The vertical singlet–triplet gap of phenyl isocyanate, by partitioning

Phenyl isocyanate, C₇H₅NO, has the SMILES O=C=Nc1ccccc1, whose order numbers its heavy atoms. It is held planar, with these (y, z) in Å: O1 (−0.43, 4.27), C2 (−0.01, 3.17), N3 (0.56, 2.10), C4 (0.27, 0.73), C5 (−1.05, 0.25), C6 (−1.28, −1.12), C7 (−0.21, −2.03), C8 (1.10, −1.54), C9 (1.34, −0.17). Hydrogens lie on the outer bisectors, with C–H = 1.09 Å. Ĥ is the Coulomb Hamiltonian of 8 of its 10 valence π electrons (54 electrons in all are frozen) in 8 orbitals: π₂² π₃² π₄² π₅² of Hartree–Fock (RHF) in 6-31G, and the 4 virtual π combinations closest to the STO-3G space. Its rounded integrals define a finite-basis problem, not the continuum one. Energies are in mEh, with totals counted from E(RHF) = −397.129 Eh. The Fock levels are π₂ −543 (24% on C4), π₃ −461 (32% on N3), π₄ −356 (28% on C5), π₅ −327 (27% on C7), π₆ 178, π₇ 216 (28% on C6), π₈ 304 (35% on C2) and π₉ 449 (19% on C4). Percentages are uncertified weights of orbitals on atoms and, below, of vectors in excitations i → a of the RHF determinant (only the largest are listed). The active orbitals are then relaxed to minimize the mean energy of the two states below (CASSCF), and keep their names.

Bound G = E(triplet) − E(singlet) between the lowest states of each spin in these orbitals (labels in Cs), from growing sets of perturbatively selected configurations. Bounds are rounded outwards. Widths are taken from the printed bounds; other table entries, intermediate steps and diagnostics use unrounded values.

As an exception, the bounds on G come from the printed bounds on the two energies. The Ritz bound U is rounded up.

Each set starts from the heaviest configuration in its spin's lowest state, as found by an untimed diagonalization. The kept configurations give a Ritz bound U, with residual r. Replacing Ĥ's block among the others by anything smaller gives a lower bound, as a small Schur complement. Two choices are a flat floor q, and a scaled diagonal U + κ(D − U), with D each configuration's mean energy. The best q and κ are found from that whole block, and proved by Cholesky factorizations. For small r, the scaled bound is usually about U − e₂/κ, where e₂ = Σr²/(D − U) is the second-order correction.

The singlet (1764 ¹A′ states) starts from RHF's occupations. Its largest second-order terms are 11.3 (π₄ π₅ → π₆ π₇), 11.2 (π₄² → π₇²) and 5.41 (π₅² → π₆²). With a residual norm of 259.82 and q = 88, the flat bound is 45.06 − √(42.94² + 259.82²) ≈ −218.3.
kept | ms | U | ‖r‖ | q | flat bound | e₂ | κ | scaled bound | state that limits κ
1 | 2800 | 2.2 | 260 | 88 | −218.3 | 82.3 | 0.17 | −194.4 | 30% π₅ → π₇
7 | 2300 | −31.1 | 232 | 88 | −221.5 | 51.4 | 0.22 | −180.0 | 29% π₅ → π₇
28 | 1700 | −64.7 | 166 | 88 | −190.1 | 22.3 | 0.26 | −142.4 | 27% π₄ → π₆
107 | 2300 | −85.8 | 90.8 | 92 | −149.7 | 5.06 | 0.28 | −108.3 | 26% π₄ → π₆
313 | 1700 | −90.5 | 50.6 | 206 | −103.3 | 1.39 | 0.46 | −94.0 | 36% π₅ → π₇
795 | 3100 | −92.14 | 14.3 | 268 | −92.87 | 0.0986 | 0.55 | −92.35 | 2.9% π₃² π₄ → π₆ π₈²
With 313 kept, the scaled bound is 1.7 under the uncertified −92.258, and the flat one 11. Plain U − e₂ is no bound: with 1 kept it gives −80.1, above that −92.258.

The triplet (2352 ³A′ states) starts from π₅ → π₆. Left outside is a state that is 80% π₄ → π₇, too low for a useful κ. With a residual norm of 264.81 and q = 76, the flat bound is 133.93 − √(57.93² + 264.81²) ≈ −137.2.
kept | ms | U | ‖r‖ | q | flat bound | e₂ | κ | scaled bound | state that limits κ
1 | 3200 | 191.9 | 265 | 76 | −137.2 | – | – | – | 80% π₄ → π₇
9 | 2100 | 125.1 | 236 | 93 | −133.4 | – | – | – | 38% π₅ → π₇
33 | 6100 | 97.5 | 206 | 171 | −85.8 | 40.3 | 0.15 | −50.8 | 18% π₃ → π₇
135 | 3700 | 64.3 | 136 | 172 | −77.7 | 15.3 | 0.20 | −30.9 | 17% π₂ → π₇
401 | 3800 | 48.4 | 72.9 | 281 | −12.0 | 3.35 | 0.35 | 20.2 | 7.9% π₄ π₅ → π₆²
1060 | 7900 | 44.59 | 25.8 | 518 | 42.89 | 0.364 | 0.52 | 43.81 | 2.9% π₃ π₄² π₅ → π₆ π₇ π₈ π₉
With 401 kept, the scaled bound is 24 under the uncertified 44.181, and the flat one 56. Plain U − e₂ is no bound: with 33 kept it gives 57.2, above that 44.181. Ignoring the signs outside the kept 401, as Gershgorin's discs do, would cut κ from 0.35 to −1.29.

Row by row, with the better lower bound, G lies in [−139.4, 386.3], [−102.3, 305.1], [13.9, 239.9], [54.9, 172.6], [110.7, 142.4] and [135.95, 136.94]. The last is [3.699, 3.727] eV, with a width of 0.73% of the uncertified |G| = 136.4 mEh. In this space the singlet is lower, as row 3 is the first to show.